A moment hierarchy for spins 5/2 on a 12-site fragment of the face-centred cubic lattice

All 12 sites have spin s = 5/2. H = Σ J Sᵢ·Sⱼ over 19 bonds:
J = 1 on 1–3, 1–4, 1–6, 2–3, 2–5, 2–6, 3–6, 4–6, 4–7, 5–6, 5–7, 6–7, 6–8, 8–9, 8–10, 8–11, 8–12, 9–11, 10–12
It has 2.2×10⁹ states and 96 site symmetries. Enclose its ground-state energy E₀.

Bounds are rounded outwards (lower ones down, upper ones up). Gaps and percentages come from the printed bounds.

Luttinger–Tisza. As a matrix, J + diag(μ) ⪰ 0 for μ = 2 on {1…5,7}, 2.5 on {6}, 3 on {8} and 1 on {9,10,11,12}. Then H + ½Σ μSᵢ² is a sum of squares, and E₀ ≥ −½Σ μ s(s+1) = −½(6×2×8.75 + 2.5×8.75 + 3×8.75 + 4×1×8.75) ≥ −94.063. With s² instead, unentangled states have ⟨H⟩ ≥ −67.188.

Or split H into solvable pieces and their symmetry images, and add up the minima. S(A) sums the spins on the sites A:
  0.25 S₁·S(3,4) ≥ −0.25×(5/2)×(5 + 1) = −3.75; likewise S₂·S(3,5), S₃·S(1,2), S₄·S(1,7), S₅·S(2,7) and S₇·S(4,5)
  0.25 S(1,3,6)² ≥ 0.25×(1/2)×(3/2) = 0.1875; likewise S(1,4,6)², S(2,3,6)², S(2,5,6)², S(4,6,7)² and S(5,6,7)²
  0.5 S(8,9,11)² ≥ 0.5×(1/2)×(3/2) = 0.375; likewise S(8,10,12)²
  S₆·S₈ ≥ −(5/2)×(5/2 + 1) = −8.75
Pairs in several pieces get their full J: 0.5 + 2×0.25 = 1 on 1–3; 2×0.5 = 1 on 1–6 (and pairs equivalent by symmetry). Subtract the squares' s(s+1) terms, 7.5×8.75 = 65.625. So E₀ ≥ −6×3.75 + 6×0.1875 + 2×0.375 − 8.75 − 65.625 = −95. Luttinger–Tisza's optimum would make 0.5 S(8,9,11)² ≈ 0.00, below its minimum.

From above, couple spins of sizes a and b to c (a ⊗ b → c), step by step. In a coupled state Sᵢ acts as gᵢS(A) (projection theorem), with g = 1 at first. Joining A to B adds the energy K times the product S(A)·S(B), where K = Σ J gᵢgⱼ over the bonds between them:
  Align S(1,2,7) to 15/2: g = 1/3.
  Align S(3,4,5) to 15/2: g = 1/3.
  S₁₀ with S₁₂, 5/2 ⊗ 5/2 → 2: product (6 − 8.75 − 8.75)/2 = −5.75, K = 1, energy −5.75; g scales by 1/2 and 1/2.
  S₉ with S₁₁, 5/2 ⊗ 5/2 → 2: product (6 − 8.75 − 8.75)/2 = −5.75, K = 1, energy −5.75; g scales by 1/2 and 1/2.
  S₆ with S(10,12), 5/2 ⊗ 2 → 9/2: product (24.75 − 8.75 − 6)/2 = 5, K = 0, energy 0; g scales by (8.75 + 5)/24.75 = 5/9 and 4/9.
  S(6,10,12) with S(9,11), 9/2 ⊗ 2 → 13/2: product (48.75 − 24.75 − 6)/2 = 9, K = 0, energy 0; g scales by (24.75 + 9)/48.75 = 9/13 and 4/13.
  S(1,2,7) with S(3,4,5), 15/2 ⊗ 15/2 → 4: product (20 − 63.75 − 63.75)/2 = −53.75, K = 6×1×(1/3)×(1/3) = 2/3, energy −215/6; g scales by 1/2 and 1/2.
  S(1…5,7) with S(6,9,10,11,12), 4 ⊗ 13/2 → 5/2: product (8.75 − 20 − 48.75)/2 = −30, K = 6×1×(1/6)×(5/13) = 5/13, energy −150/13; g scales by (20 − 30)/8.75 = −8/7 and 15/7.
  S(1…7,9,10,11,12) with S₈, 5/2 ⊗ 5/2 → 0: product (0 − 8.75 − 8.75)/2 = −8.75, K = 1×(75/91) + 4×1×(30/91) = 15/7, energy −18.75.
So E₀ ≤ −2×5.75 − 215/6 − 150/13 − 18.75 < −77.621, with S = 0.

Matrix-product states of spin 1 keeping 10, 30, 100 and 161 multiplets (5 s) certify E₀ ≤ −78.265, −79.089, −79.115 and −79.115. From below, minimize ⟨H⟩ over moments that obey ⟨O†O⟩ ≥ 0 for O in a growing span of operators, and two commutator conditions that any ground state meets. Quadratics are Sᵢ·Sⱼ, Sᵢ×Sⱼ and the symmetric traceless tensors SᵢᵃSⱼᵇ (also with i = j). Gaps are relative to the best trial energy, −79.115:
  the identity and the 12 spins, which is Luttinger–Tisza with the best μ (11 moments, <0.1 s): E₀ ≥ −94.063, gap 19%
  + quadratics on the 19 bonds (76 moments, <0.1 s): E₀ ≥ −80.832, gap 2.2%
  + quadratics on 42 pairs within distance 2 (138 moments, 0.1 s): E₀ ≥ −79.439, gap 0.41%
  + quadratics on all 66 pairs (151 moments, 0.2 s): no gain at this precision
  + ⟨[H, Sᵢ·Sⱼ×Sₖ]⟩ = 0 (151 moments, 0.1 s): no gain at this precision
  + ⟨[O†, [H, O]]⟩ ≥ 0 (151 moments, 0.5 s): E₀ ≥ −79.400, gap 0.36%
  + Sᵢ(Sⱼ·Sₖ) and Sᵢ·Sⱼ×Sₖ on connected sites (515 moments, 0.9 s): E₀ ≥ −79.225, gap 0.14%
So −6.6021 ≤ E₀/12 ≤ −6.5929. Entanglement gains at least −67.188 + 79.115 = 11.927, and the enclosure's width, 0.11, is 0.92% of that.

The quadratics gain 14.624 in reaching −79.439. That bound falls to −81.194 (12% of the gain lost) without Sᵢ·Sⱼ, falls to −91.107 (80% of the gain lost) without Sᵢ×Sⱼ and barely changes without the tensors.

Uncertified mean ⟨Sᵢ·Sⱼ⟩ in the last relaxation (trial state in brackets), for 52 of the 66 pairs:
  distance 1: −6.43 (−6.63) on 6 pairs like 1–3, −1.77 (−1.55) on 6 pairs like 1–6, −6.59 (−6.62) on 6–8, −2.92 (−2.97) on 4 pairs like 8–9, −5.88 (−5.75) on 2 pairs like 9–11
  distance 2: 5.92 (5.91) on 6 pairs like 1–2, −5.14 (−5.31) on 3 pairs like 1–5
  distance 3: −0.62 (−0.53) on 24 pairs like 1–9
The pieces' gap of 20% arises as the trial state's unrounded correlations give 0.25 S₁·S(3,4) ≈ −3.32 against −3.75, 0.25 S(1,3,6)² ≈ 1.7 against 0.1875, 0.5 S(8,9,11)² ≈ 1.4 against 0.375 and S₆·S₈ ≈ −6.6 against −8.75.

With ⟨H⟩ at most the trial energy, quadratics and commutators certify that in any ground state ⟨Sᵢ·Sⱼ⟩, averaged over the 6 pairs like 1–6, is in [−2.13, −1.38], out of [−8.75, 6.25]. Likewise S(S+1) ≤ 5.4, so the total spin is at most 1.